When does the tail 1/r⁴ + 1/r⁸ outside a hard core first bind in the s wave? Pointwise and averaged bounds

Take H = −∇² − g v(r) (ħ = 1, mass ½) in the continuum in three dimensions, with v(r) = 1/r⁴ + 1/r⁸ outside a hard core at r = 1, where the wavefunction vanishes. Bound states with ℓ = 0 appear at g = g₁, g₂, …. Write the radial function at zero energy as f/r, and bound g₁ by iterating from f₀ = 1. Compare the start 1 − 1/r⁴, and the case of ℓ = 1.

Bounds are rounded outwards (lower ones down, upper ones up), and Temple's parameter ρ is rounded down. Errors and gaps come from the printed numbers.

Let h = Gf be the bounded solution of −h″ = v f with h(1) = 0. G has a positive kernel and eigenvalues 1/gⱼ, so g₁ lies between the extremes of f/Gf for any positive f (Collatz–Wielandt). Put fₙ₊₁ = Gfₙ.

v f₀ = 1/r⁴ + 1/r⁸
f₁ = 4/21 − 1/(6r²) − 1/(42r⁶)
f₀/f₁ has its minimum 1/(4/21) = 21/4 = 5.25 at r = ∞, and diverges at r = 1. Indeed f₀ − (21/4)f₁ = z²(7 + z⁴)/8 ≥ 0, with z = 1/r.
v f₁ = 4/(21r⁴) − 1/(6r⁶) + 4/(21r⁸) − 4/(21r¹⁰) − 1/(42r¹⁴)
f₂ = 8651/343980 − 2/(63r²) + 1/(120r⁴) − 2/(441r⁶) + 1/(378r⁸) + 1/(6552r¹²)
f₁/f₂ has its minimum (4/21)/(8651/343980) = 65520/8651 ≈ 7.5737 at r = ∞, and has its maximum, from the slopes, (10/21)/(2956/85995) = 20475/1478 ≈ 13.853 at r = 1. Indeed f₁ − (65520/8651)f₂ = z²(1 − z²)(3829 + 553z² + 1100z⁴ + 60z⁶ + 60z⁸)/51906 ≥ 0, with z = 1/r. Then f₃ and f₄ are found in the same way, but not written out.

G is symmetric, so aᵢ₊ⱼ = ∫₁^∞ v fᵢ fⱼ dr depends only on i + j, and each aₖ/aₖ₊₁ is a Rayleigh quotient above g₁.
a₀ = 1/3 + 1/7 = 10/21 ≈ 0.4761905
a₁ = 4/63 − 1/30 + 4/147 − 4/189 − 1/546 = 2956/85995 ≈ 0.03437409, a₀/a₁ = 20475/1478 ≈ 13.85318
a₂ = 1370032/377432055 ≈ 0.003629877, a₁/a₂ = 3243471/342508 ≈ 9.469767
a₃ ≈ 0.00040502415, a₂/a₃ ≈ 8.962125
a₄ ≈ 0.000045734389, a₃/a₄ ≈ 8.856009

Temple's inequality needs a number ρ ≤ g₂. Here Tr G = ∫₁^∞ r v (1 − 1/r) dr = 4/21 ≈ 0.19048, so g₁ ≤ a₁/a₂ ≤ 9.47 gives g₂ ≥ 1/(4/21 − 1/9.47) ≥ 11.7. Likewise Tr G² = 2411/171990 ≈ 0.014018 gives g₂ ≥ 18.6. With ρ = 18.6, g₁ ≥ (ρaₖ₊₁ − aₖ)/(ρaₖ₊₂ − aₖ₊₁) if the numerator is positive, and k = 0 gives about 0.163168/0.0331416. The row for fₙ gives the extremes of fₙ₋₁/fₙ, and then Temple's lower and Rayleigh's upper bound from the unrounded moments up to a₂ₙ, each pair with its relative gap.

iterate | least ratio | greatest | gap/g₁ | Temple | Rayleigh | gap/g₁
f₁ | 5.25 | none | open | 4.92 | 9.47 | 52%
f₂ | 7.57 | 13.86 | 71% | 8.759 | 8.857 | 1.1%
f₃ | 8.43 | 9.47 | 12% | 8.8181 | 8.8240 | 0.067%
f₄ | 8.70 | 8.97 | 3.1% | 8.82146 | 8.82187 | 0.0046%

A validated node count gives 8.821708 < g₁ < 8.821709, and g₂ ≈ 33.63. Measured from the middle of that interval, the last step divided the least ratio's error by 3.2 and Rayleigh's by 14. Knowing g₂ ≥ 33.6 would raise Temple's bound at f₂ to 8.8180, and cut its error from 0.71% to 0.042%.

Starting instead from f₀ = 1 − 1/r⁴:
v f₀ = 1/r⁴ − 1/r¹²
f₁ = 26/165 − 1/(6r²) + 1/(110r¹⁰)
f₀/f₁ has its minimum 1/(26/165) = 165/26 ≈ 6.3462 at r = ∞, and has its maximum, from the slopes, 4/(8/33) = 33/2 = 16.5 at r = 1. Indeed f₀ − (165/26)f₁ = z²(1 − z²)(55 + 3z² + 3z⁴ + 3z⁶)/52 ≥ 0, with z = 1/r.
v f₁ = 26/(165r⁴) − 1/(6r⁶) + 26/(165r⁸) − 1/(6r¹⁰) + 1/(110r¹⁴) + 1/(110r¹⁸)
f₂ = 1430423/73513440 − 13/(495r²) + 1/(120r⁴) − 13/(3465r⁶) + 1/(432r⁸) − 1/(17160r¹²) − 1/(29920r¹⁶)
f₁/f₂ has its minimum (26/165)/(1430423/73513440) = 11583936/1430423 ≈ 8.0983 at r = ∞, and has its maximum, from the slopes, (8/33)/(56096/2297295) = 69615/7012 ≈ 9.9280 at r = 1. Indeed f₁ − (11583936/1430423)f₂ = z²(1 − z²)(21720847 − 10134977z² + 4207039z⁴ − 4641801z⁶ − 350532z⁸ − 127764z¹⁰ − 127764z¹²)/472039590 ≥ 0, with z = 1/r.
a₀ = 1/3 − 1/7 − 1/11 + 1/15 = 64/385 ≈ 0.1662338
a₁ = 26/495 − 1/30 − 26/1815 + 29/2145 − 1/2310 = 8896/495495 ≈ 0.01795376, a₀/a₁ = 1287/139 ≈ 9.258993
a₂ ≈ 0.0020102434, a₁/a₂ = 46468395/5202964 ≈ 8.931139
So a₁/a₂ gives g₁ ≤ 8.94, an error of 1.3% instead of 7.3%, and f₁/f₂ lies between 8.09 and 9.93, a gap of 21% instead of 71%.

For ℓ = 1, the radial function is f/r², −h″ + 2h′/r = v f with h(1) = 0, and aᵢ₊ⱼ = ∫₁^∞ v fᵢ fⱼ dr/r². From f₀ = 1:
v f₀ = 1/r⁴ + 1/r⁸
f₁ = 16/135 − 1/(10r²) − 1/(54r⁶)
f₀/f₁ has its minimum 1/(16/135) = 135/16 = 8.4375 at r = ∞, and diverges at r = 1. Indeed f₀ − (135/16)f₁ = z²(27 + 5z⁴)/32 ≥ 0, with z = 1/r.
v f₁ = 16/(135r⁴) − 1/(10r⁶) + 16/(135r⁸) − 16/(135r¹⁰) − 1/(54r¹⁴)
f₂ = 50663/5613300 − 8/(675r²) + 1/(280r⁴) − 8/(3645r⁶) + 2/(1485r⁸) + 1/(9720r¹²)
f₁/f₂ has its minimum (16/135)/(50663/5613300) = 665280/50663 ≈ 13.131 at r = ∞, and has its maximum, from the slopes, (14/45)/(4948/467775) = 72765/2474 ≈ 29.412 at r = 1. Indeed f₁ − (665280/50663)f₂ = z²(1 − z²)(50733 + 7965z² + 17360z⁴ + 1232z⁶ + 1232z⁸)/911934 ≥ 0, with z = 1/r.
a₀ = 1/5 + 1/9 = 14/45 ≈ 0.3111111
a₁ = 16/675 − 1/70 + 16/1215 − 16/1485 − 1/810 = 4948/467775 ≈ 0.01057774, a₀/a₁ = 72765/2474 ≈ 29.41188
a₂ ≈ 0.00055685946, a₁/a₂ = 36905895/1942892 ≈ 18.99534
a₃ ≈ 0.000031669759, a₂/a₃ ≈ 17.58332
a₄ ≈ 1.8387926×10⁻⁶, a₃/a₄ ≈ 17.22313
Tr G² = 11239/2806650 ≈ 0.0040044 and g₁ ≤ a₁/a₂ ≤ 19 allow ρ = 28.4. Temple's quotient at f₂ is about 0.000342562/0.0000205520, so the moments give 16.66 ≤ g₁ ≤ 17.23, while f₁/f₂ lies between 13.1 and 29.5. These gaps are 3.3% and 96% of the node count's g₁ ≈ 17.06.